Grand potential of free fermions on a three-dimensional net with coordination 4 and 5 at T = 1/2

The infinite net has sites A to E in each cell (r₁,r₂,r₃). The bonds are A–A(0,1,0), A–B, A–B(−1,0,0), A–E(0,0,−1), B–B(0,1,0), B–C, C–C(0,1,0), C–D, D–D(0,1,0), D–E, E–E(0,1,0) and their translates, where a bare letter means cell 0. Spinless fermions hop with the one-particle matrix h, whose elements are −1 on every bond, at zero chemical potential. With Boltzmann's constant 1, bound W = −T ln 2 − Ω, where Ω is the grand potential per site.

Bounds are rounded outwards (lower ones down, upper ones up), and the gaps between them come from the printed numbers.

Over h's eigenvalues ε, Ω = ⟨ε⟩/2 − T⟨ln 2cosh(ε/2T)⟩. So W is the mean of g(x) = (1/2) ln cosh(√x) over the spectrum of x = h². As a sum of T ln(1 + x/ν²) over Matsubara frequencies ν, g has derivatives of alternating sign. The largest absolute row sum of h is 5, so x ≤ 25.

Summing the squares in a row of hᵏ gives the diagonal of h²ᵏ.
At A and B, h²: 5×1² = 5; h⁴: 5² + 6×2² + 7×1² = 56; h⁶: 2×12² + 2×11² + 10² + 16×3² + 9×1² = 783.
At C and E, h²: 4×1² = 4; h⁴: 4² + 4×2² + 5×1² = 37; h⁶: 10² + 3×9² + 10×3² + 7×1² = 440; h⁸: 37² + 2×28² + 2×24² + 2×18² + 3×16² + 6×6² + 14×4² + 10×1² = 5955.
At D, h²: 4×1² = 4; h⁴: 4² + 4×2² + 4×1² = 36; h⁶: 4×9² + 8×3² + 6×1² = 402; h⁸: 36² + 4×24² + 2×17² + 2×16² + 4×6² + 12×4² + 10×1² = 5036.

For k = 0, 1, …, the moments mₖ = ⟨xᵏ⟩ begin 1, 22/5, 222/5, 2848/5, 41182/5, 640972/5, 10488156/5, 35580548. The means of (25 − x)xᵏ begin 103/5, 328/5, 2702/5, 30018/5, 388578/5, 5536144/5.

A Gauss, Radau or Lobatto rule replaces the spectrum by a few weighted nodes with the same moments up to order K, fixing none, one or both ends of x's range as nodes. The others are the roots of a polynomial that is orthogonal under the weight which vanishes at those ends. The rule integrates a Hermite interpolant of g, whose remainder has one sign, so rules with a node at 0 give lower bounds and the others upper bounds.
K = 1: Lobatto gives (103/125) g(0) + (22/125) g(25), so W ≥ 0.379.
   Gauss gives g(22/5), so W ≤ 0.710.
K = 2: Radau gives (313/555) g(0) + (242/555) g(111/11), so W ≥ 0.541.
   Radau gives 0.9443 g(328/103) + 0.05572 g(25) ≈ 0.5284 + 0.1200, so W ≤ 0.649.
K = 3: Lobatto gives 0.50547 g(0) + 0.47507 g(1351/164) + 0.019457 g(25) ≈ 0 + 0.5179 + 0.0419, so W ≥ 0.559.
   Gauss, from the roots of 313x² − 4678x + 6686, gives 0.76164 g(1.6007) + 0.23836 g(13.345) ≈ 0.247 + 0.353, so W ≤ 0.600.
K = 4: Radau, from the roots of 3343x² − 68437x + 257825, gives 0.40776 g(0) + 0.45416 g(4.9776) + 0.13808 g(15.49) ≈ 0 + 0.3518 + 0.2239, so W ≥ 0.575.
   Radau, from the roots of 85361x² − 1102799x + 1272550, gives 0.7089 g(1.281) + 0.2833 g(11.64) + 0.007772 g(25) ≈ 0.191 + 0.385 + 0.017, so W ≤ 0.593.
K = 5: Lobatto, from the roots of 636275x² − 11586237x + 37214358, gives 0.3766 g(0) + 0.444367 g(4.16425) + 0.17577 g(14.045) + 0.003233 g(25) ≈ 0 + 0.30311 + 0.26850 + 0.00696, so W ≥ 0.5785.
   Gauss, from the roots of 525657x³ − 13508284x² + 81599101x − 58682462, gives 0.6068 g(0.8293) + 0.3075 g(7.962) + 0.08568 g(16.91) ≈ 0.1115 + 0.3278 + 0.1465, so W ≤ 0.5858.

Gaps are relative to the last row's midpoint, W ≈ 0.583, and some odd K are skipped.
K | W ≥ | W ≤ | gap/W
6 | 0.5813 | 0.5846 | 0.57%
7 | 0.5818 | 0.5833 | 0.26%
8 | 0.58242 | 0.58307 | 0.11%
10 | 0.58263 | 0.58278 | 0.026%
12 | 0.582684 | 0.582715 | 0.0053%
14 | 0.5826943 | 0.5827012 | 0.0012%
These rules and 14 exact moments took 0.7 s. The high-temperature series begins 11/10 − 37/20 + 1424/225 − 350047/12600 ≈ −22.20, with growing terms. Over a range of T, K = 8 gives:
T | W ≥ | W ≤
2 | 0.250977 | 0.250978
1 | 0.417342 | 0.417347
1/2 | 0.58242 | 0.58307
1/4 | 0.6979 | 0.7062
1/8 | 0.761 | 0.786

Now reverse the hopping's sign on the E–E(0,1,0) bonds.
At A, h²: 5×1² = 5; h⁴: 5² + 4×2² + 7×1² = 48; h⁶: 2×11² + 2×10² + 6² + 12×3² + 13×1² = 599.
At B, h²: 5×1² = 5; h⁴: 5² + 6×2² + 7×1² = 56; h⁶: 2×12² + 2×11² + 10² + 12×3² + 13×1² = 751.
At C, h²: 4×1² = 4; h⁴: 4² + 4×2² + 5×1² = 37; h⁶: 10² + 3×9² + 8×3² + 9×1² = 424.
At D, h²: 4×1² = 4; h⁴: 4² + 2×2² + 4×1² = 28; h⁶: 9² + 2×7² + 5² + 4×3² + 10×1² = 250.
At E, h²: 4×1² = 4; h⁴: 4² + 5×1² = 21; h⁶: 6² + 3×5² + 17×1² = 128.
The moments become 1, 22/5, 38, 2152/5, 28542/5, 415692/5, …, first differing at m₂. With the same K for both models, it takes K = 4 to prove that this lowers Ω, by W ≥ 0.606 against the old bound, W ≤ 0.593.